Raising a lower bound with T1 and T2 operators, a few at a time: 6 electrons in 5 orbitals of thioformamide with its H4–N–C–S dihedral at 30°

Thioformamide (CH₃NS, SMILES NC=S), turned about its N–C bond so that the dihedral H4–N–C–S is 30° (from 0°). Bond lengths in Å: N–C 1.34; C–S 1.63. We keep 6 electrons in 5 localized RHF/def2-SVP orbitals, and freeze the other 26. Filled in the mean field: 1 = σ(N–C), 2 = π(C–S), 3 = p(S). Empty: 4 = π*(N–C–S), 5 = σ*(N–C).

Let a_p and b_p remove an up and a down electron from orbital p, and E_pq = a_p†a_q + b_p†b_q. Then H = Σ h_pq E_pq + ½ Σ (pq|rs) (E_pq E_rs − δ_qr E_ps) is defined by these rounded integrals, with h_pq = h_qp and (pq|rs) = (qp|rs) = (rs|pq). Any others are set to zero. That can drop small repulsion integrals. With that and the rounding, this H is only a model of the active space. Energies are in millihartree.
h11 = −2900, h22 = −2128, h33 = −2021, h44 = −1980, h55 = −1656, h12 = −7, h13 = −44, h15 = 86, h23 = 3, h24 = 76, h25 = 3, h34 = −3, h35 = 35, h45 = 8
(11|11) = 815, (11|22) = 300, (11|33) = 243, (11|44) = 455, (11|55) = 714, (22|22) = 413, (22|33) = 379, (22|44) = 372, (22|55) = 316, (33|33) = 462, (33|44) = 310, (33|55) = 257, (44|44) = 463, (44|55) = 472, (55|55) = 691
(12|12) = 6, (13|13) = 3, (14|14) = 19, (15|15) = 163, (23|23) = 20, (24|24) = 94, (25|25) = 8, (34|34) = 7, (35|35) = 9, (45|45) = 33
(11|13) = −18, (11|15) = 50, (11|24) = −109, (11|25) = −2, (11|34) = 2, (11|35) = −43, (22|13) = 7, (22|15) = −45, (22|24) = 23, (22|35) = 6, (33|13) = 7, (33|15) = −26, (33|24) = 60, (33|35) = 24, (44|13) = 3, (44|15) = −57, (44|24) = −74, (44|35) = −15, (55|13) = −12, (55|15) = 20, (55|24) = −113, (55|25) = −2, (55|34) = 2, (55|35) = −40
(12|14) = −9, (12|25) = −6, (12|45) = 12, (13|15) = −15, (14|25) = 9, (14|45) = −16, (15|24) = 27, (15|35) = −6, (23|34) = 11, (23|45) = 4, (24|35) = 21, (25|34) = 2, (25|45) = −14

E₀ is the lowest energy of this finite-basis H for 6 electrons with total spin 0. ⟨H⟩ is linear in the moments γ_pq = ⟨E_pq⟩ and Γ(pq|rs) = ⟨E_pq E_rs⟩ − δ_qr γ_ps, the spin-free one- and two-electron reduced density matrices (RDMs). As H is real, we can take the state to be real, with γ_pq = γ_qp and Γ(pq|rs) = Γ(rs|pq) = Γ(qp|sr). Minimizing ⟨H⟩ over all values of the moments that meet a chosen set of necessary conditions is a semidefinite program, and gives a lower bound (the variational 2-RDM method, or bootstrap).

Our operators are the excitations E_pq, the triplet excitations M_pq = √6 b_p†a_q, the singlet pairs S_pq = b_q a_p + b_p a_q, the triplet pairs T_pq = √6 a_q a_p, the hole pairs S† and T†, and c_p = √2 a_p and c†. The square roots only clear fractions. Averaging a state over all directions of its spin leaves γ and Γ unchanged, so we always do so, for trial states too. Then γ and Γ determine the averages of our operators' products, through ⟨a_p†a_q⟩ = γ_pq/2, ⟨a_p†b_r†b_s a_q⟩ = [2Γ(pq|rs) + Γ(ps|rq)]/6 and ⟨a_p†a_r†a_s a_q⟩ = [Γ(pq|rs) − Γ(ps|rq)]/6, and the same with a and b exchanged.

The N-representability conditions that we impose are:
- Sum rules, two for the number of electrons and one for the total spin: Σ γ_pp = 6, Σ_r Γ(pq|rr) = 5γ_pq and Σ_r Γ(pr|rq) = −γ_pq.
- The square O†O has ⟨O†O⟩ ≥ 0 for every real combination O of the operators in a chosen basis, so that their moment matrix ⟨A†B⟩ is positive semidefinite. It has a block for each type of operator, and the constant 1 counts as type E. Complete blocks give the P (S, T), Q (S†, T†) and G (E, M) conditions.

For a cubic operator O, the three-body terms cancel in the anticommutator {O†, O} = O†O + OO†, which we take as its square. So ⟨{O†, O}⟩ ≥ 0 is one more condition on the same moments (Erdahl). Cubic operators in the basis get blocks of their own, with entries ⟨{A†, B}⟩. The blocks Ec and Ma hold the products E_pq c_r (spin 1/2) and M_pq a_r (spin 3/2), and if complete they give the T2 condition. Sc and Ta hold S_pq c_r (spin 1/2) and T_pq a_r (spin 3/2), and give T1. Not all are independent, as S_pq c_r + S_qr c_p + S_rp c_q = 0.

This H is small enough to diagonalize, so we do that first. To make a trial state, we take the main kets of the exact lowest state, and optimize and round their amplitudes. This trial state, which we don't normalize, gives an upper bound. In its kets, pq creates the singlet pair a_p†b_q† + a_q†b_p†, and pp creates a_p†b_p†.
ψ = 1000|11 22 33⟩ − 141|11 33 44⟩ − 66|22 33 55⟩ − 34|11 24 33⟩ − 13|11 24 35⟩ + 10|33 44 55⟩ + 9|12 33 45⟩ − 8|22 33 44⟩ − 7|11 22 44⟩ − 6|11 35 44⟩ − 6|15 24 33⟩ − 5|11 22 34⟩ − 5|13 22 55⟩ − 4|11 22 55⟩ − 2|11 22 35⟩ + 2|11 23 44⟩ − 2|11 33 55⟩ + 2|24 33 55⟩ + |11 23 45⟩ − |11 24 55⟩ + |11 25 33⟩
Its energy is U ≈ −8804.455, and its correlation energy, counted from its first ket, is 26. The orbitals hold 1.99, 1.96, 2.00, 0.04 and 0.01 electrons. By the gap we mean U minus the lower bound, and by a gain or loss a rise or fall of the lower bound. We also use E₀ to judge our progress and decide when to stop.

We start with every linear and quadratic operator in the basis. The bound is then −8805.370.

At each step we look for single operators or small groups that would rule out the current minimizer, and shortlist them, mainly by cheap estimates that use ψ. We try each candidate by solving again, and keep the one that raises the bound most per operator. Those that we show or work through are picked afterwards: the winner, and a sample that favours large gains and violations. Choices are made before rounding, and ties or very near ties are broken arbitrarily. Gains, losses and computed bounds follow from the rounded gaps, so a very small gain or loss shows as zero. Moments, matrix entries, weights and other diagnostics are each rounded from unrounded values, so they can disagree in the last digits, or show as zero when small. Numbers are computed in floating point unless they are called proved. Proved bounds are rounded outwards, and the windows between them come from the printed numbers, as do percentages. By the minimizer we mean the optimal moments, taken near their analytic centre if they aren't unique.

The dual solution is a certificate: it writes ⟨H⟩ as the bound plus nonnegative terms, such as weighted squares. A term's slack is its value in ψ, so the slacks add up to the gap and show where the bound, or ψ, falls short. In a tight certificate, an operator's square can therefore have a large weight only if the operator nearly annihilates ψ. A certificate's split into squares isn't unique, so squares that we quote in different places can come from different splits. If a square averages to −v at the minimizer, forcing it up to zero should raise the bound by about kv²/2, where k is its stiffness. A new operator often gains more than that, since it allows other squares too. One extra solve gives the stiffness of every square: 1/k = gᵀ(∇²Φ)⁻¹g, where g is the gradient of that average with respect to the independent moments, and Φ = −μ Σ log det is the interior-point solver's barrier, summed over the blocks and scalar inequalities, at the central path's point with μ = gap/200.

Step 1. The gap is 0.915. We try 22 candidates, and show 10.
Terms with most slack, taking at most one from each block: the square of E12 − 0.85 E45 + 0.64 E32 + 0.48 E54 + … with weight 25 has 0.33; the square of T24† − 0.33 T15† − 0.12 T35† − 0.1 T13† + … with weight 131 has 0.13; the square of M15 + 0.63 M44 + 0.55 M24 + 0.28 M22 + … with weight 73 has 0.08.
(a) The minimizer has Γ(45|54) = −0.0025 (−0.0001 in ψ; coefficient 33 in ⟨H⟩, counting every term with this moment) and Γ(12|45) = −0.015 (−0.010 in ψ; coefficient 24 in ⟨H⟩). For A = S45c1 and B = S55c2,
⟨{A†, A}⟩ = 4 − 2γ11 − 2γ44 − 2γ55 + Γ(11|44) + Γ(11|55) + 2Γ(44|55) + 2Γ(45|54) = 0.0017
⟨{A†, B}⟩ = 2Γ(12|45) = −0.0306, ⟨{B†, B}⟩ = 8 − 4γ22 − 8γ55 + 4Γ(22|55) + 4Γ(55|55) = 0.194
So O = A + 0.2B has ⟨{O†, O}⟩ = −0.0028, against 0.0036 in ψ.
Adding S45c1 and S55c2 would give the enlarged matrix the lowest eigenvalue −0.0030, whose eigenvector's square has stiffness 19000, which suggests a gain of 0.086. They gain 0.098, though neither helps alone.
(b) The minimizer has Γ(44|44) = 0.0413 (0.0392 in ψ) and Γ(12|45) = −0.015 (−0.010 in ψ; coefficient 24 in ⟨H⟩). For A = M42a4 and B = M51a4,
⟨{A†, A}⟩ = 3γ44 − Γ(22|44) − 2Γ(24|42) − 3Γ(44|44) = 0.0005
⟨{A†, B}⟩ = −2Γ(12|45) − Γ(15|42) = 0.021, ⟨{B†, B}⟩ = 3γ55 + Γ(11|44) − 2Γ(11|55) − Γ(14|41) − Γ(15|51) − 2Γ(44|55) − Γ(45|54) = 0.15
So O = A − 0.1B has ⟨{O†, O}⟩ = −0.0022, against 0.00043 in ψ.
Adding M42a4 and M51a4 would give eigenvalue −0.0025 and stiffness 12000, so we expect 0.038. They gain 0.046, though neither helps alone.
(c) The minimizer has Γ(12|45) = −0.015 (−0.010 in ψ; coefficient 24 in ⟨H⟩). For A = M11a5, B = M12a4 and C = M21a4,
⟨{A†, A}⟩ = 3γ11 − 3Γ(11|11) − Γ(11|55) − 2Γ(15|51) = 0.0003
⟨{A†, B}⟩ = Γ(12|54) − Γ(14|52) = 0.0000, ⟨{B†, B}⟩ = 3γ11 − 2Γ(11|22) − 2Γ(11|44) − Γ(12|21) − Γ(14|41) + Γ(22|44) − Γ(24|42) = 0.001
⟨{A†, C}⟩ = −2Γ(12|45) − Γ(15|42) = 0.021, ⟨{B†, C}⟩ = −3Γ(12|12) = −0.014, ⟨{C†, C}⟩ = 3γ22 − 2Γ(11|22) + Γ(11|44) − Γ(12|21) − Γ(14|41) − 2Γ(22|44) − Γ(24|42) = 0.14
So O = A − 0.5B − 0.2C has ⟨{O†, O}⟩ = −0.0051, against 0.0016 in ψ.
Adding M11a5, M12a4 and M21a4 would give eigenvalue −0.0040 and stiffness 94000, so we expect 0.75. They gain 0.469, though none of them helps alone.
Gains from other candidates: E12c5, E21c5 and E45c5 → 0.228; E21c5 and E45c5 → 0.150; M11a2 → 0.018; M11a5 and M21a4 → 0.288; M11a5 and M41a2 → 0.107; M21a5 → 0.007; S55c1 → 0.016.
We keep M11a5, M12a4 and M21a4. Since M21a4 puts an electron into the nearly full π(C–S), and its adjoint puts an electron into the nearly full σ(N–C), both nearly annihilate ψ, and its square averages to only 0.14 there. The new certificate has M21a4 in the square of M11a5 − 0.43 M12a4 − 0.15 M21a4, with weight 147, and its cross terms with M21a4 supply 44 of the coefficient 54 of Γ(15|42) in ⟨H⟩.

Step 2. The gap is 0.446. We try 42 candidates, and show 10.
Slack in each block or other part of the certificate, leaving out any that rounds to zero: E 0.128, M 0.093, S 0.025, S† 0.037, T† 0.077, Ma 0.086.
Terms with most slack: the square of M11a5 − 0.43 M12a4 − 0.15 M21a4 with weight 147 has 0.09; the square of E55 − 0.99 E24 + 0.99 E11 − 1.63 + … with weight 94 has 0.08; the square of T24† + 0.28 T15† − 0.1 T34† − 0.04 T35† + … with weight 184 has 0.05.
The off-diagonal moments that lower the minimizer's energy most, relative to ψ, are Γ(14|25) = −0.024 (−0.006 in ψ; coefficient 18 in ⟨H⟩), Γ(24|35) = −0.059 (−0.052 in ψ; coefficient 42 in ⟨H⟩), Γ(24|33) = −0.1155 (−0.1136 in ψ; coefficient 120 in ⟨H⟩) and γ35 = −0.0030 (−0.0004 in ψ; coefficient 70 in ⟨H⟩).
The minimizer has Γ(12|45) = −0.0129 (−0.0095 in ψ; coefficient 24 in ⟨H⟩). For A = M11a5, B = M33a5 and C = M21a4,
⟨{A†, A}⟩ = 3γ11 − 3Γ(11|11) − Γ(11|55) − 2Γ(15|51) = 0.00246
⟨{A†, B}⟩ = −Γ(11|33) − 2Γ(13|31) = −0.00130, ⟨{B†, B}⟩ = 3γ33 − 3Γ(33|33) − Γ(33|55) − 2Γ(35|53) = 0.0027
⟨{A†, C}⟩ = −2Γ(12|45) − Γ(15|42) = 0.0174, ⟨{B†, C}⟩ = 0, ⟨{C†, C}⟩ = 3γ22 − 2Γ(11|22) + Γ(11|44) − Γ(12|21) − Γ(14|41) − 2Γ(22|44) − Γ(24|42) = 0.138
So O = A + 0.4B − 0.13C has ⟨{O†, O}⟩ = −0.00034, against 0.00061 in ψ.
Adding M33a5 would give eigenvalue −0.00047 and stiffness 76000, so we expect 0.008. It gains 0.023.
Other candidates:
add | lowest eigenvector of the enlarged matrix | eigenvalue −v | eigenvector's square in ψ | k | kv²/2 | gain
M14a5 | 0.9 M11a5 − 0.4 M12a4 − 0.1 M21a4 + 0.004 M14a5 | −0.000074 | 0.00053 | 610000 | 0.002 | 0.004
M21a5 | M21a5 − 0.3 M11a5 + 0.09 M12a4 + 0.05 M21a4 | −0.0010 | 0.0017 | 14000 | 0.007 | 0.010
M21a5, M23a5 | 0.9 M21a5 + 0.4 M23a5 − 0.2 M11a5 + 0.05 M12a4 + … | −0.0019 | 0.0010 | 15000 | 0.027 | 0.030
M22a4, M42a4, M51a4 | M42a4 + 0.2 M22a4 − 0.1 M51a4 + 0.05 M12a4 + … | −0.0020 | 0.00056 | 15000 | 0.030 | 0.038
M32a4 | 0.7 M11a5 − 0.5 M32a4 − 0.4 M12a4 − 0.1 M21a4 | −0.00052 | 0.00070 | 33000 | 0.004 | 0.011
M42a3 | 0.9 M11a5 − 0.4 M12a4 − 0.1 M21a4 + 0.003 M42a3 | −0.000046 | 0.00050 | 1300000 | 0.001 | 0.004
M51a3 | 0.9 M11a5 − 0.3 M12a4 − 0.1 M21a4 + 0.007 M51a3 | −0.00026 | 0.00041 | 950000 | 0.032 | 0.036
M52a4 | M52a4 − 0.1 M11a5 + 0.07 M12a4 + … | −0.00023 | 0.00084 | 12000 | <0.001 | 0.001
S12c3, S14c5 | S14c5 + 0.015 S12c3 | −0.0016 | 0.00022 | 15000 | 0.019 | 0.017
We keep M51a3, which takes two electrons from σ(N–C) and p(S) and puts one into σ*(N–C). The new certificate has M51a3 in the square of M11a5 − 0.42 M12a4 − 0.15 M21a4 + 0.005 M51a3, with weight 153, and its cross terms with M51a3 supply −5.0 of the coefficient −12 of Γ(15|35) in ⟨H⟩.

Step 3. The gap is 0.410. We try 39 candidates, and show 8.
The minimizer has Γ(33|55) = 0.0183 (0.0196 in ψ) and Γ(35|53) = −0.0080 (−0.0086 in ψ; coefficient 9 in ⟨H⟩). For A = M13a5, B = M11a5 and C = M51a3,
⟨{A†, A}⟩ = 3γ11 − 2Γ(11|33) − 2Γ(11|55) − Γ(13|31) − Γ(15|51) + Γ(33|55) − Γ(35|53) = 0.0250
⟨{A†, B}⟩ = −3Γ(11|13) + Γ(13|55) − Γ(15|53) = 0.0011, ⟨{B†, B}⟩ = 3γ11 − 3Γ(11|11) − Γ(11|55) − 2Γ(15|51) = 0.003
⟨{A†, C}⟩ = 3Γ(15|15) = −0.3906, ⟨{B†, C}⟩ = −3Γ(15|35) = −0.031, ⟨{C†, C}⟩ = 3γ55 + Γ(11|33) − 2Γ(11|55) − Γ(13|31) − Γ(15|51) − 2Γ(33|55) − Γ(35|53) = 5.97
So O = A + 0.3B + 0.07C has ⟨{O†, O}⟩ = −0.00080, against 0.0011 in ψ.
Adding M13a5 would give eigenvalue −0.0014 and stiffness 22000, so we expect 0.022. It gains 0.037.
Other candidates:
add | eigenvector | −v | in ψ | k | kv²/2 | gain
M21a5 | 0.9 M21a5 − 0.3 M11a5 + 0.1 M12a4 + 0.05 M21a4 + … | −0.00092 | 0.0017 | 14000 | 0.006 | 0.008
M32a4 | 0.8 M11a5 − 0.5 M12a4 − 0.4 M32a4 − 0.1 M21a4 + … | −0.00039 | 0.00052 | 39000 | 0.003 | 0.008
M42a4 | 0.7 M11a5 − 0.6 M42a4 − 0.4 M12a4 − 0.1 M21a4 + … | −0.00029 | 0.00066 | 29000 | 0.001 | 0.003
M42a4, M51a4 | M42a4 − 0.1 M11a5 − 0.1 M51a4 + 0.09 M12a4 + … | −0.0017 | 0.00064 | 12000 | 0.017 | 0.023
M44a5 | 0.9 M11a5 − 0.4 M12a4 − 0.1 M44a5 − 0.1 M21a4 + … | −0.00015 | 0.00050 | 290000 | 0.003 | 0.010
S12c3, S14c5 | S14c5 + 0.015 S12c3 | −0.0014 | 0.00021 | 14000 | 0.014 | 0.013
S14c5 | S14c5 | −0.00053 | 0.00089 | 15000 | 0.002 | 0.002
We keep M13a5, which takes two electrons from p(S) and σ*(N–C) and puts one into σ(N–C). Since M13a5 puts an electron into the nearly full σ(N–C), and its adjoint puts an electron into the nearly full p(S), both nearly annihilate ψ, and its square averages to only 0.027 there. The new certificate has M13a5 in the square of M11a5 − 0.45 M12a4 + 0.18 M13a5 − 0.15 M21a4 + …, with weight 157.

Step 4. The gap is 0.373. We try 41 candidates, and show 8.
(a) The minimizer has Γ(12|45) = −0.013 (−0.010 in ψ; coefficient 24 in ⟨H⟩) and Γ(33|55) = 0.0187 (0.0196 in ψ). For A = M13a5, B = M23a4 and C = M51a3,
⟨{A†, A}⟩ = 3γ11 − 2Γ(11|33) − 2Γ(11|55) − Γ(13|31) − Γ(15|51) + Γ(33|55) − Γ(35|53) = 0.0257
⟨{A†, B}⟩ = −2Γ(12|45) − Γ(15|42) = 0.0180, ⟨{B†, B}⟩ = 3γ22 − 2Γ(22|33) − 2Γ(22|44) − Γ(23|32) − Γ(24|42) + Γ(33|44) − Γ(34|43) = 0.12
⟨{A†, C}⟩ = 3Γ(15|15) = −0.391, ⟨{B†, C}⟩ = 2Γ(14|25) + Γ(15|24) = −0.09, ⟨{C†, C}⟩ = 3γ55 + Γ(11|33) − 2Γ(11|55) − Γ(13|31) − Γ(15|51) − 2Γ(33|55) − Γ(35|53) = 5.97
So O = A − 0.1B + 0.06C has ⟨{O†, O}⟩ = −0.0010, against 0.00080 in ψ.
Adding M23a4 would give eigenvalue −0.0012 and stiffness 29000, so we expect 0.021. It gains 0.014.
(b) The minimizer has Γ(12|45) = −0.013 (−0.010 in ψ; coefficient 24 in ⟨H⟩). For A = M11a5, B = M21a4, C = M41a2 and D = M51a3,
⟨{A†, A}⟩ = 3γ11 − 3Γ(11|11) − Γ(11|55) − 2Γ(15|51) = 0.00263
⟨{A†, B}⟩ = −2Γ(12|45) − Γ(15|42) = 0.01803, ⟨{B†, B}⟩ = 3γ22 − 2Γ(11|22) + Γ(11|44) − Γ(12|21) − Γ(14|41) − 2Γ(22|44) − Γ(24|42) = 0.1382
⟨{A†, C}⟩ = −2Γ(14|25) − Γ(15|24) = 0.0920, ⟨{B†, C}⟩ = −3Γ(24|24) = 0.833, ⟨{C†, C}⟩ = 3γ44 + Γ(11|22) − 2Γ(11|44) − Γ(12|21) − Γ(14|41) − 2Γ(22|44) − Γ(24|42) = 5.84
⟨{A†, D}⟩ = −3Γ(15|35) = −0.029, ⟨{B†, D}⟩ = −Γ(24|35) − 2Γ(25|34) = 0.009, ⟨{C†, D}⟩ = −2Γ(23|54) − Γ(24|53) = 0.00, ⟨{D†, D}⟩ = 3γ55 + Γ(11|33) − 2Γ(11|55) − Γ(13|31) − Γ(15|51) − 2Γ(33|55) − Γ(35|53) = 5.97
So O = A − 0.25B + 0.02C + 0.005D has ⟨{O†, O}⟩ = −0.00022, against 0.00058 in ψ.
Adding M41a2 would give eigenvalue −0.00025 and stiffness 300000, so we expect 0.009. It gains 0.019.
Gains from other candidates: M22a4 → 0.003; M22a5 → 0.002; M31a5 → 0.019; M42a3 → 0.018; S22c4 → 0.001; S55c1 → 0.002.
We keep M41a2, which takes two electrons from σ(N–C) and π(C–S) and puts one into π*(N–C–S).

Step 5. The gap is 0.354. We try 38 candidates, and show 9.
(a) The minimizer has Γ(35|53) = −0.0081 (−0.0086 in ψ; coefficient 9 in ⟨H⟩). For A = M31a5, B = M22a5, C = M13a5 and D = M42a5,
⟨{A†, A}⟩ = 3γ33 − 2Γ(11|33) + Γ(11|55) − Γ(13|31) − Γ(15|51) − 2Γ(33|55) − Γ(35|53) = 0.00019
⟨{A†, B}⟩ = −2Γ(12|23) − Γ(13|22) = −0.0015, ⟨{B†, B}⟩ = 3γ22 − 3Γ(22|22) − Γ(22|55) − 2Γ(25|52) = 0.012
⟨{A†, C}⟩ = −3Γ(13|13) = −0.0034, ⟨{B†, C}⟩ = −2Γ(12|23) − Γ(13|22) = −0.002, ⟨{C†, C}⟩ = 3γ11 − 2Γ(11|33) − 2Γ(11|55) − Γ(13|31) − Γ(15|51) + Γ(33|55) − Γ(35|53) = 0.026
⟨{A†, D}⟩ = −2Γ(12|43) − Γ(13|42) = −0.0007, ⟨{B†, D}⟩ = 3γ24 − 3Γ(22|24) − 2Γ(24|55) − Γ(25|54) = 0.030, ⟨{C†, D}⟩ = −Γ(13|24) − 2Γ(14|23) = 0.000, ⟨{D†, D}⟩ = 3γ44 − 2Γ(22|44) + Γ(22|55) − Γ(24|42) − Γ(25|52) − 2Γ(44|55) − Γ(45|54) = 0.14
So O = A + 0.2B + 0.1C − 0.05D has ⟨{O†, O}⟩ = −0.00061, against 0.00077 in ψ.
Adding M22a5, M31a5 and M42a5 would give eigenvalue −0.0019 and stiffness 29000, so we expect 0.052. They gain 0.075, and separately they gain 0.001, 0.025 and 0.001.
(b) The minimizer has Γ(13|13) = 0.0011 (0.0006 in ψ; coefficient 3 in ⟨H⟩) and Γ(35|53) = −0.0081 (−0.0086 in ψ; coefficient 9 in ⟨H⟩). For A = M31a5, B = M13a5 and C = M51a3,
⟨{A†, A}⟩ = 3γ33 − 2Γ(11|33) + Γ(11|55) − Γ(13|31) − Γ(15|51) − 2Γ(33|55) − Γ(35|53) = 0.00019
⟨{A†, B}⟩ = −3Γ(13|13) = −0.00343, ⟨{B†, B}⟩ = 3γ11 − 2Γ(11|33) − 2Γ(11|55) − Γ(13|31) − Γ(15|51) + Γ(33|55) − Γ(35|53) = 0.0263
⟨{A†, C}⟩ = −3Γ(35|35) = 0.045, ⟨{B†, C}⟩ = 3Γ(15|15) = −0.392, ⟨{C†, C}⟩ = 3γ55 + Γ(11|33) − 2Γ(11|55) − Γ(13|31) − Γ(15|51) − 2Γ(33|55) − Γ(35|53) = 5.97
So O = A + 0.5B + 0.025C has ⟨{O†, O}⟩ = −0.00048, against 0.00088 in ψ.
Adding M31a5 would give eigenvalue −0.0010 and stiffness 41000, so we expect 0.021. It gains 0.025.
Gains from other candidates: M12a5 → 0.004; M33a5 → 0.005; M41a4 → 0.015; M42a3 → 0.013; M42a4 → 0.001; M43a4 → 0.003; S33c1 and S55c1 → 0.008.
We keep M22a5, M31a5 and M42a5.

Step 6. The gap is 0.279. We try 42 candidates, and show 7.
Slack by part: E 0.065, M 0.033, S 0.012, S† 0.068, T† 0.049, Ma 0.052.
Terms with most slack: the square of T24† + 0.39 T15† + 0.17 T35† + … with weight 191 has 0.042; the square of S15† − 0.72 S22† − 0.67 S35† − 0.45 S24† + … with weight 49 has 0.041.
(a) The minimizer has Γ(11|44) = 0.0858 (0.0845 in ψ). For A = M12a4, B = M22a3 and C = M41a2,
⟨{A†, A}⟩ = 3γ11 − 2Γ(11|22) − 2Γ(11|44) − Γ(12|21) − Γ(14|41) + Γ(22|44) − Γ(24|42) = 0.000423
⟨{A†, B}⟩ = −2Γ(12|34) − Γ(14|32) = −0.00118, ⟨{B†, B}⟩ = 3γ22 − 3Γ(22|22) − Γ(22|33) − 2Γ(23|32) = 0.0115
⟨{A†, C}⟩ = 3Γ(14|14) = −0.0449, ⟨{B†, C}⟩ = 2Γ(13|24) + Γ(14|23) = 0.000, ⟨{C†, C}⟩ = 3γ44 + Γ(11|22) − 2Γ(11|44) − Γ(12|21) − Γ(14|41) − 2Γ(22|44) − Γ(24|42) = 5.84
So O = A + 0.1B + 0.008C has ⟨{O†, O}⟩ = −0.000043, against 0.00014 in ψ.
Adding M22a3 would give eigenvalue −0.00042 and stiffness 8800, so we expect 0.001. It gains 0.002.
(b) The minimizer has Γ(11|44) = 0.0858 (0.0845 in ψ). For A = M12a4, B = M42a5, C = M24a5 and D = M41a2,
⟨{A†, A}⟩ = 3γ11 − 2Γ(11|22) − 2Γ(11|44) − Γ(12|21) − Γ(14|41) + Γ(22|44) − Γ(24|42) = 0.000423
⟨{A†, B}⟩ = −3Γ(14|54) = −0.00233, ⟨{B†, B}⟩ = 3γ44 − 2Γ(22|44) + Γ(22|55) − Γ(24|42) − Γ(25|52) − 2Γ(44|55) − Γ(45|54) = 0.1428
⟨{A†, C}⟩ = 3Γ(12|52) = −0.0004, ⟨{B†, C}⟩ = −3Γ(24|24) = 0.831, ⟨{C†, C}⟩ = 3γ22 − 2Γ(22|44) − 2Γ(22|55) − Γ(24|42) − Γ(25|52) + Γ(44|55) − Γ(45|54) = 5.83
⟨{A†, D}⟩ = 3Γ(14|14) = −0.0449, ⟨{B†, D}⟩ = Γ(12|25) + Γ(14|45) − Γ(15|22) + 2Γ(15|44) = 0.002, ⟨{C†, D}⟩ = 0, ⟨{D†, D}⟩ = 3γ44 + Γ(11|22) − 2Γ(11|44) − Γ(12|21) − Γ(14|41) − 2Γ(22|44) − Γ(24|42) = 5.84
So O = A + 0.1B − 0.013C + 0.008D has ⟨{O†, O}⟩ = −0.00012, against 0.00029 in ψ.
Adding M24a5 would give eigenvalue −0.00056 and stiffness 48000, so we expect 0.008. It gains 0.014.
Gains from other candidates: M11a4 → 0.004; M13a4 → 0.005; M14a5 → 0.005; M22a3 and M51a5 → 0.010; M32a5 → 0.005.
We keep M24a5, which takes two electrons from π*(N–C–S) and σ*(N–C) and puts one into π(C–S). To see why M22a5 and M24a5 go together, note that (M22a5)†|11 24 33⟩ = −(M24a5)†|11 22 33⟩. These kets have amplitudes −34 and 1000 in ψ, so they cancel in the adjoint of M22a5 − 0.034 M24a5. Its square averages to 0.0049 in ψ, against 0.012 for M22a5 alone. The new certificate has M24a5 in the square of M31a5 + 0.67 M13a5 + 0.59 M22a5 − 0.024 M24a5 + …, with weight 28.

Step 7. The gap is 0.265. We try 41 candidates, and show 5.
Gains from some candidates: M12a5 → 0.009; M21a5 → 0.004; M23a4 and M32a4 → 0.010; M42a3 → 0.005; M42a4 → 0.001.
A larger group can help where its members can't. So when progress is slow, we may also add many of a block's operators at once, and repeatedly drop those that the certificate needs least. Of the groups along the way that are small enough for one step (never over 14) and keep over 15% of the gain that the pruning starts with, we take the one that gains most per operator. Blocks that are hardly violated or lack fewer than four operators are left out. A dash means that the operators added gain too little to be worth pruning, or that pruning left no such group. In block Ec the pruning starts from only 64 of the missing operators.
block | lowest eigenvalue if complete | missing operators | gain from all | group left by pruning | its gain | per operator
Ec | −0.0037 | 125 | 0.243 | E11c5, E13c5, E15c1, E22c5, E24c3, E25c2, E33c5, E35c3, E41c2, E42c1, E44c5, E45c4, E51c1, E55c5 | 0.047 | 0.0034
Ma | −0.0037 | 40 | 0.205 | M12a5, M14a5, M21a5, M22a4, M41a3, M41a5, M42a4, M51a4 | 0.102 | 0.013
Sc | −0.0038 | 50 | 0.194 | – | – | –
We keep M12a5, M14a5, M21a5, M22a4, M41a3, M41a5, M42a4 and M51a4.

Step 8. The gap is 0.163. We try 39 candidates, and show 7.
Slack by part: E 0.050, M 0.014, S 0.010, S† 0.029, T† 0.029, Ma 0.031.
add | eigenvector | −v | in ψ | k | kv²/2 | gain
M11a4 | 0.6 M11a4 + 0.6 M41a5 + 0.4 M21a5 + 0.1 M22a4 + … | −0.00069 | 0.00046 | 22000 | 0.005 | 0.009
M22a3 | 0.7 M13a5 + 0.5 M11a5 − 0.3 M42a4 + 0.1 M22a3 + … | −0.000074 | 0.00024 | 220000 | 0.001 | 0.002
M31a2 | 0.5 M42a4 + 0.5 M41a5 − 0.4 M13a5 − 0.3 M31a2 + … | −0.000027 | 0.00027 | 100000 | <0.001 | 0.000
M33a4 | 0.8 M22a4 + 0.4 M42a4 − 0.3 M21a5 + 0.2 M33a4 + … | −0.00013 | 0.00016 | 600000 | 0.005 | 0.011
M43a4 | 0.8 M13a5 − 0.3 M42a4 + 0.3 M31a5 + 0.2 M43a4 + … | −0.00011 | 0.00024 | 130000 | 0.001 | 0.003
M54a5 | 0.6 M22a4 + 0.5 M54a5 + 0.5 M41a5 + 0.3 M42a4 + … | −0.00059 | 0.00079 | 26000 | 0.005 | 0.010
S25c1, S34c1 | S25c1 − 0.08 S34c1 | −0.00029 | 0.00018 | 51000 | 0.002 | 0.003
We keep M33a4, which takes two electrons from p(S) and π*(N–C–S) and puts one into p(S). The new certificate has M33a4 in the square of M22a4 − 0.71 M21a5 + 0.55 M42a4 + 0.14 M33a4 + …, with weight 93.

Step 9. The gap is 0.152. We try 37 candidates, and show 8.
Terms with most slack: the square of E15 + 0.61 E24 + 0.21 E35 + 0.48 + … with weight 273 has 0.026; the square of M22a4 − 0.88 M21a5 + 0.48 M42a4 − 0.4 M41a5 + … with weight 97 has 0.017; the square of T24† + 0.59 T15† + 0.17 T35† − 0.03 T34† + … with weight 89 has 0.016.
(a) The minimizer has Γ(14|54) = 0.0004 (0.0000 in ψ; coefficient −32 in ⟨H⟩) and Γ(11|44) = 0.0852 (0.0845 in ψ). For A = M41a5, B = M11a4, C = M12a5 and D = M21a3,
⟨{A†, A}⟩ = 3γ44 − 2Γ(11|44) + Γ(11|55) − Γ(14|41) − Γ(15|51) − 2Γ(44|55) − Γ(45|54) = 0.00134
⟨{A†, B}⟩ = −3Γ(14|54) = −0.00121, ⟨{B†, B}⟩ = 3γ11 − 3Γ(11|11) − Γ(11|44) − 2Γ(14|41) = 0.0031
⟨{A†, C}⟩ = −3Γ(12|14) = 0.0015, ⟨{B†, C}⟩ = Γ(12|45) − Γ(15|42) = −0.0192, ⟨{C†, C}⟩ = 3γ11 − 2Γ(11|22) − 2Γ(11|55) − Γ(12|21) − Γ(15|51) + Γ(22|55) − Γ(25|52) = 0.150
⟨{A†, D}⟩ = −Γ(23|54) − 2Γ(24|53) = −0.0120, ⟨{B†, D}⟩ = −2Γ(12|34) − Γ(14|32) = −0.0005, ⟨{C†, D}⟩ = 0, ⟨{D†, D}⟩ = 3γ22 − 2Γ(11|22) + Γ(11|33) − Γ(12|21) − Γ(13|31) − 2Γ(22|33) − Γ(23|32) = 0.125
So O = A + 0.8B + 0.1C + 0.1D has ⟨{O†, O}⟩ = −0.0011, against 0.0014 in ψ.
Adding M11a4 and M21a3 would give eigenvalue −0.0011 and stiffness 22000, so we expect 0.013. They gain 0.012, and separately they gain 0.009 and 0.002.
(b) The minimizer has Γ(22|55) = 0.0183 (0.0186 in ψ). For A = S25c1 and B = S34c1,
⟨{A†, A}⟩ = 4 − 2γ11 − 2γ22 − 2γ55 + Γ(11|22) + Γ(11|55) + 2Γ(22|55) + 2Γ(25|52) = 0.00056
⟨{A†, B}⟩ = 2Γ(23|54) + 2Γ(24|53) = 0.0078, ⟨{B†, B}⟩ = 4 − 2γ11 − 2γ33 − 2γ44 + Γ(11|33) + Γ(11|44) + 2Γ(33|44) + 2Γ(34|43) = 0.084
So O = A − 0.1B has ⟨{O†, O}⟩ = −0.00016, against 0.00019 in ψ.
Adding S25c1 and S34c1 would give eigenvalue −0.00017 and stiffness 44000, so we expect 0.001. They gain 0.000.
Gains from other candidates: M11a4 → 0.009; M11a4, M21a3 and M54a5 → 0.012; M22a3 → 0.001; M32a4 → 0.002; M32a5 → 0.002; M54a5 → 0.009.
We keep M11a4, which takes two electrons from σ(N–C) and π*(N–C–S) and puts one into σ(N–C). The new certificate has M11a4 in the square of M22a4 + 0.89 M21a5 + 0.57 M41a5 + 0.51 M11a4 + 0.45 M42a4 + …, with weight 16, and its cross terms with M11a4 supply −15 of the coefficient −18 of Γ(12|41) in ⟨H⟩.

Step 10. The gap is 0.143. We try 36 candidates, and show 7.
add | eigenvector | −v | in ψ | k | kv²/2 | gain
M11a2 | 0.8 M21a5 + 0.5 M11a2 + 0.3 M41a5 + 0.1 M11a5 + … | −0.00015 | 0.00012 | 83000 | 0.001 | 0.002
M13a4 | 0.7 M22a4 + 0.5 M42a4 − 0.3 M12a4 − 0.2 M13a4 + … | −0.00011 | 0.00015 | 310000 | 0.002 | 0.007
M21a3 | 0.8 M41a5 + 0.4 M11a4 − 0.4 M21a5 + 0.1 M21a3 + … | −0.00044 | 0.00027 | 35000 | 0.003 | 0.003
M42a3 | 0.8 M13a5 + 0.4 M12a4 + 0.3 M11a5 + 0.012 M42a3 + … | −0.00022 | 0.00026 | 120000 | 0.003 | 0.005
M43a5 | 0.7 M21a5 + 0.5 M41a5 + 0.4 M11a4 − 0.021 M43a5 + … | −0.000010 | 0.000090 | 1700000 | <0.001 | 0.000
M51a2 | 0.6 M11a4 − 0.6 M22a4 − 0.3 M11a5 − 0.01 M51a2 + … | −0.00019 | 0.00027 | 130000 | 0.002 | 0.005
S25c1, S34c1 | S25c1 − 0.09 S34c1 | −0.000018 | 0.00018 | 130000 | <0.001 | 0.000
We keep M13a4, which takes two electrons from p(S) and π*(N–C–S) and puts one into σ(N–C). The new certificate has M13a4 in the square of M22a4 + 0.5 M42a4 − 0.32 M21a5 − 0.13 M13a4 − 0.09 M12a5 + …, with weight 112, and its cross terms with M13a4 supply 2.8 of the coefficient 8 of Γ(23|54) in ⟨H⟩.

Step 11. The gap is 0.136. We try 33 candidates.
As a check, we then solve for each operator not yet in block Ma, with these gains: M11a2 → 0.002; M11a3 → 0.001; M12a3 → 0.000; M21a2 → 0.002; M21a3 → 0.001; M22a3 → 0.002; M23a4 → 0.004; M23a5 → 0.001; M31a2 → 0.000; M31a3 → 0.000; M31a4 → 0.001; M32a3 → 0.000; M32a4 → 0.002; M32a5 → 0.004; M33a5 → 0.002; M34a5 → 0.001; M41a4 → 0.000; M42a3 → 0.005; M43a4 → 0.001; M43a5 → 0.001; M44a5 → 0.002; M51a2 → 0.005; M51a5 → 0.005; M52a3 → 0.003; M52a4 → 0.001; M52a5 → 0.002; M53a4 → 0.000; M53a5 → 0.002; M54a5 → 0.000.
The best of these is also the best of our candidates. We keep M51a5, which takes two electrons from σ(N–C) and σ*(N–C) and puts one into σ*(N–C).

Step 12. The gap is 0.131. We try 32 candidates, and show 6.
add | eigenvector | −v | in ψ | k | kv²/2 | gain
M12a3 | 0.7 M12a4 + 0.5 M22a4 + 0.4 M11a5 + 0.02 M12a3 + … | −0.0000086 | 0.000061 | 1800000 | <0.001 | 0.001
M21a2 | 0.5 M11a5 − 0.4 M31a5 + 0.4 M21a2 − 0.3 M22a5 + … | −0.00026 | 0.00030 | 26000 | 0.001 | 0.002
M32a4 | 0.6 M32a4 + 0.6 M42a4 + 0.3 M12a4 − 0.3 M13a5 + … | −0.00022 | 0.00012 | 36000 | 0.001 | 0.003
M42a3 | 0.6 M13a5 + 0.5 M11a5 + 0.4 M12a4 + 0.01 M42a3 + … | −0.00017 | 0.00017 | 210000 | 0.003 | 0.005
M32a5 | 0.8 M22a4 + 0.3 M33a4 + 0.2 M13a5 + 0.03 M32a5 + … | −0.000062 | 0.000065 | 1700000 | 0.003 | 0.005
M53a4 | 0.5 M42a4 − 0.4 M21a5 − 0.3 M11a4 − 0.014 M53a4 + … | −0.000012 | 0.00012 | 130000 | <0.001 | 0.000
We keep M42a3, which takes two electrons from π(C–S) and p(S) and puts one into π*(N–C–S).

Step 13. The gap is 0.126. We try 32 candidates, and show 10.
add | eigenvector | −v | in ψ | k | kv²/2 | gain
M11a3 | 0.6 M13a5 + 0.5 M31a5 + 0.3 M22a5 + 0.3 M11a3 + … | −0.000057 | 0.000091 | 310000 | 0.001 | 0.001
M21a2 | 0.6 M11a5 − 0.5 M31a5 − 0.4 M22a5 + 0.3 M21a2 + … | −0.00022 | 0.00027 | 32000 | 0.001 | 0.002
M22a3 | 0.5 M31a5 + 0.4 M22a5 + 0.4 M13a5 − 0.2 M22a3 + … | −0.000088 | 0.00017 | 120000 | <0.001 | 0.001
M31a3 | 0.6 M51a5 − 0.5 M11a5 + 0.5 M31a3 + 0.2 M22a5 + … | −0.00019 | 0.00010 | 150000 | 0.003 | 0.005
M32a4 | 0.7 M32a4 − 0.6 M13a5 + 0.2 M42a4 + 0.2 M12a4 + … | −0.00022 | 0.000035 | 100000 | 0.002 | 0.005
M32a5 | 0.8 M22a4 + 0.3 M33a4 + 0.3 M11a4 + 0.03 M32a5 + … | −0.000056 | 0.000053 | 1800000 | 0.003 | 0.004
M33a5 | 0.5 M13a5 + 0.5 M31a5 + 0.4 M22a5 + 0.3 M33a5 + … | −0.000050 | 0.000059 | 460000 | 0.001 | 0.002
M43a4, M52a4, M53a5 | 0.5 M53a5 + 0.5 M11a5 − 0.4 M52a4 + 0.3 M43a4 + … | −0.00031 | 0.00015 | 35000 | 0.002 | 0.004
M44a5, M52a5, M53a4 | 0.6 M21a5 + 0.4 M52a5 + 0.3 M44a5 − 0.3 M42a4 + … | −0.00024 | 0.00019 | 92000 | 0.003 | 0.006
M52a4 | 0.9 M12a4 + 0.3 M52a4 − 0.2 M42a4 + 0.2 M13a5 + … | −0.000031 | 0.000059 | 230000 | <0.001 | 0.001
We keep M31a3, which takes two electrons from σ(N–C) and p(S) and puts one into p(S). The new certificate has M31a3 in the square of M11a5 + 0.88 M12a4 − 0.41 M51a5 − 0.28 M31a3 + 0.27 M13a5 + …, with weight 49, and its cross terms with M31a3 supply −22 of the coefficient −30 of Γ(13|15) in ⟨H⟩.

In tables, O combines the new operators, and perhaps some already in the basis, so that its square has a negative average at the minimizer.

Steps 14 to 19, showing only what we keep:
step | gap | add | O | ⟨{O†, O}⟩ | in ψ | gain
14 | 0.121 | M32a4 | M13a5 − 0.8 M32a4 + 0.066 M51a3 + 0.016 M42a3 − 0.006 M14a5 | −0.00024 | 0.000089 | 0.005
15 | 0.116 | M32a5 | (no short one found with round coefficients and a sizeable violation) | – | – | 0.004
16 | 0.112 | M31a4 | (no short one found with round coefficients and a sizeable violation) | – | – | 0.004
17 | 0.108 | M51a2 | M11a4 − 0.6 M22a4 + 0.15 M12a5 − 0.1 M31a4 − 0.01 M51a2 − 0.005 M14a5 | −0.000054 | 0.000050 | 0.004
18 | 0.104 | M34a5, M52a5, M53a4 | M52a5 + 0.1 M51a4 + 0.1 M53a4 − 0.05 M32a5 − 0.01 M14a5 − 0.01 M34a5 | −0.00014 | 0.00015 | 0.021
19 | 0.083 | M52a3 | (no short one found with round coefficients and a sizeable violation) | – | – | 0.006

With 32 operators added, the bound is −8804.532 and the gap is 0.077. We stop here, because little is left to gain in this way.

To judge what completing one block would gain, we can add up kv²/2 over the negative eigenvectors that it would have at the last minimizer:
block | lowest eigenvalue | Σ kv²/2 | gain
Ec | −0.00063 | 0.041 | 0.055
Ma | −0.00042 | 0.008 | 0.017
Sc | −0.00043 | 0.005 | 0.016
Ta | 0 | 0 | 0.000
Completing every cubic block would leave a gap of 0.022.

The sum-of-squares certificate for the conditions that we chose, rounded to rational numbers and verified in exact arithmetic, proves E₀ ≥ −8804.533. These are some of its main squares:
weight | operator | slack
148 | E24 − 0.49 E55 − 0.47 E11 + 1.38 + … | 0.022
334 | M11a4 + 0.67 M22a4 + 0.59 M33a4 + 0.07 M12a5 + … | 0.003
106 | M21a5 + 0.44 M41a5 − 0.34 M42a4 + 0.17 M33a4 + … | 0.006
79 | M11a5 − 0.31 M51a5 + 0.28 M12a4 + 0.23 M13a5 + … | 0.003
68 | M52a5 − 0.49 M42a4 + 0.19 M33a4 + 0.16 M13a4 + … | 0.003
18 | M13a5 + 0.82 M31a5 + 0.58 M22a5 + 0.34 M51a5 + … | 0.001
The sum E11 + E55 counts the electrons in σ(N–C) and σ*(N–C) together, and that number fluctuates much less than its parts: its variance is 0.0012 in ψ, against 0.019 for E55 alone.

With the trial state, we have proved −8804.533 ≤ E₀ ≤ −8804.455, a window of 0.078, or 0.30% of ψ's correlation energy. Our earlier diagonalization gave E₀ ≈ −8804.476, so the lower bound is off by 0.057 and the upper by 0.021.